Heat-bath dynamics of the Blume–Emery–Griffiths chain

Each site of an infinite chain has a spin +, 0 or −. A configuration's weight has a factor 3 for each bond ++ or −−, 1/2 for each bond +− or −+, 2 for each spin 0 and 2 for each spin +. At rate 1 each site is redrawn given all the others. Bound the generator's gap Δ in equilibrium.

All bounds are rounded outwards (lower ones down, upper ones up). The percentage width comes from the printed bounds.

Minus the generator is H = Σhᵢ, with projectors hᵢ = 1 − (conditional average over site i). In each context, with a dot for that site, the odds of +:0:− are
72:8:1 in +·+
12:4:1 in +·0 0·+
6:4:3 in +·− −·+
2:2:1 in 0·0
1:2:3 in 0·− −·0
1:4:18 in −·−

Path coupling gives Δ ≥ κ if a one-site difference between two copies always heals faster, by κ, than it spreads. The difference heals at rate 1, and spreads at the total variation by which it shifts a neighbour's law. When the site beyond is +, 0, −, that is:
difference | either side | worst total
+/0 | 28/153, 26/85, 23/78 | 52/85
+/− | 50/117, 55/102, 165/299 | 330/299
0/− | 54/221, 3/10, 13/46 | 3/5
So κ = 1 − 330/299 = −31/299, which fails.

H² is H plus anticommutators, and only nearby ones can be negative. They obey {hᵢ,hⱼ} ≥ −c(hᵢ + hⱼ), with c the largest canonical correlation below 1 between the two sites, given the rest. The leading cases, one for each nonzero value:
context | joint weights | c²
+··+ | [[432,48,6], [48,16,4], [6,4,3]] | 0.0808
+··0 | [[72,24,6], [8,8,4], [1,2,3]] | 0.145
+··− | [[72,48,36], [8,16,24], [1,4,18]] | 0.168
0··0 | [[12,4,1], [4,4,2], [1,2,3]] | 28900x² − 7209x + 100 = 0, x = 0.235
0··− | [[12,8,6], [4,8,12], [1,4,18]] | 76245x² − 19457x + 225 = 0, x = 0.243
−··− | [[6,4,3], [4,8,12], [3,12,54]] | 804609x² − 187594x + 2025 = 0, x = 0.222
So c ≤ 0.493: H² ≥ (1 − 2c)H gives Δ ≥ 0.014.

The transfer matrix on +, 0, − is [[12,4,1], [4,4,2], [2,4,6]]/2. From 2x³ − 22x² + 59x − 30 = 0 its top eigenvalue is 7.185, with left vector (1, 0.4757, 0.2332) and right (1, 0.4757, 0.4663). Unrounded, these give P(++) = 0.626, P(+0) = 0.0992, P(+−) = 0.0243, P(0+) = 0.0992, P(00) = 0.0472, P(0−) = 0.0231, P(−+) = 0.0243, P(−0) = 0.0231, P(−−) = 0.0340, which add up to 1 before rounding.

Upper bounds. A test function Σₓe^(ikx)uₓ gives Δ ≤ f/S, its Dirichlet form over its variance, per site. Below, [w] is 1 where the string w occurs and 0 elsewhere. For u = spin at k = 0, f sums probability × rate × |change|² over one direction of each move that contributes: +(0→+)+ 0.05805 × 8/9 × 1; +(0→+)0 0.02761 × 12/17 × 1; +(0→+)− 0.01353 × 6/13 × 1; +(−→+)+ 0.007256 × 8/9 × 4; +(−→+)0 0.006903 × 12/17 × 4; +(−→+)− 0.01015 × 6/13 × 4; +(−→0)+ 0.007256 × 8/81 × 1; +(−→0)0 0.006903 × 4/17 × 1; +(−→0)− 0.01015 × 4/13 × 1; 0(0→+)+ 0.02761 × 12/17 × 1; 0(0→+)0 0.01314 × 2/5 × 1; 0(0→+)− 0.006438 × 1/6 × 1; 0(−→+)+ 0.006903 × 12/17 × 4; 0(−→+)0 0.006568 × 2/5 × 4; 0(−→+)− 0.009657 × 1/6 × 4; 0(−→0)+ 0.006903 × 4/17 × 1; 0(−→0)0 0.006568 × 2/5 × 1; 0(−→0)− 0.009657 × 1/3 × 1; −(0→+)+ 0.01353 × 6/13 × 1; −(0→+)0 0.006438 × 1/6 × 1; −(0→+)− 0.003156 × 1/23 × 1; −(−→+)+ 0.01015 × 6/13 × 4; −(−→+)0 0.009657 × 1/6 × 4; −(−→+)− 0.01420 × 1/23 × 4; −(−→0)+ 0.01015 × 4/13 × 1; −(−→0)0 0.009657 × 1/3 × 1; −(−→0)− 0.01420 × 4/23 × 1. S is the Fourier sum of the covariances at all distances, and both come from unrounded values. The best few distinct bounds from each length of string, with k the best multiple of π/2 or π/3 for each u:
u | mean | covariance at distance 0, 1, … | k | S | f | Δ ≤
spin | 0.668 | 0.385, 0.165, 0.0722 | 0 | 0.972 | 0.260 | 0.268
[+] | 0.749 | 0.188, 0.0645, 0.0266 | 0 | 0.4113 | 0.1426 | 0.347
[−] | 0.0814 | 0.0748, 0.0274, 0.0115 | 0 | 0.1704 | 0.05378 | 0.316
[+] − [0] | 0.580 | 0.583, 0.138, 0.0500 | 0 | 1.034 | 0.4962 | 0.480
[++] | 0.626 | 0.234, 0.131, 0.0450 | 0 | 0.652 | 0.303 | 0.465
[−−] | 0.0340 | 0.0329, 0.0130, 0.00477 | 0 | 0.0756 | 0.0376 | 0.498
[+++] | 0.522 | 0.249, 0.163, 0.0914 | 0 | 0.868 | 0.489 | 0.564
[−−−] | 0.0142 | 0.0140, 0.00573, 0.00227 | 0 | 0.03291 | 0.02245 | 0.683
Optimizing u on 2, 3, 4, 5 sites (6, 18, 54, 162 parameters, 0.1 s) gives Δ ≤ 0.257, 0.252, 0.250, 0.249 at k = 0.

Lower bounds. Let εₘ be the least nonzero level of m consecutive terms with the worst fixed boundary. Terms more than 1 apart commute, so their products are ≥ 0, and ‖h‖ ≤ 1. Squaring the block and adding its translates, as Knabe did, then gives Δ ≥ (mεₘ − 1)/(m − 1). Gosset and Mozgunov's weights j(m + 1 − j) on the terms give (35/32)(ε₅ − 1/7) at m = 5. A semidefinite program also finds a γ for which H² − γH splits into positive m-term pieces and positive distant products, so Δ ≥ γ.
m | largest matrix | εₘ ≥ | that boundary | Knabe | Gosset–Mozgunov | unknowns in the program | γ | seconds
2 | 9 | 0.5070 | 0…− | 0.014 | 0.014 | 27 | 0.121 | 0.04
3 | 27 | 0.3452 | −…− | 0.0178 | 0.0627 | 324 | 0.182 | 0.1
4 | 81 | 0.2735 | −…− | 0.0313 | 7/80 | 3159 | 0.217 | 9
5 | 243 | 0.2447 | −…− | 0.0558 | 0.111 | – | not run | 0.2

So 0.217 ≤ Δ ≤ 0.249, a width of 13% of the upper bound.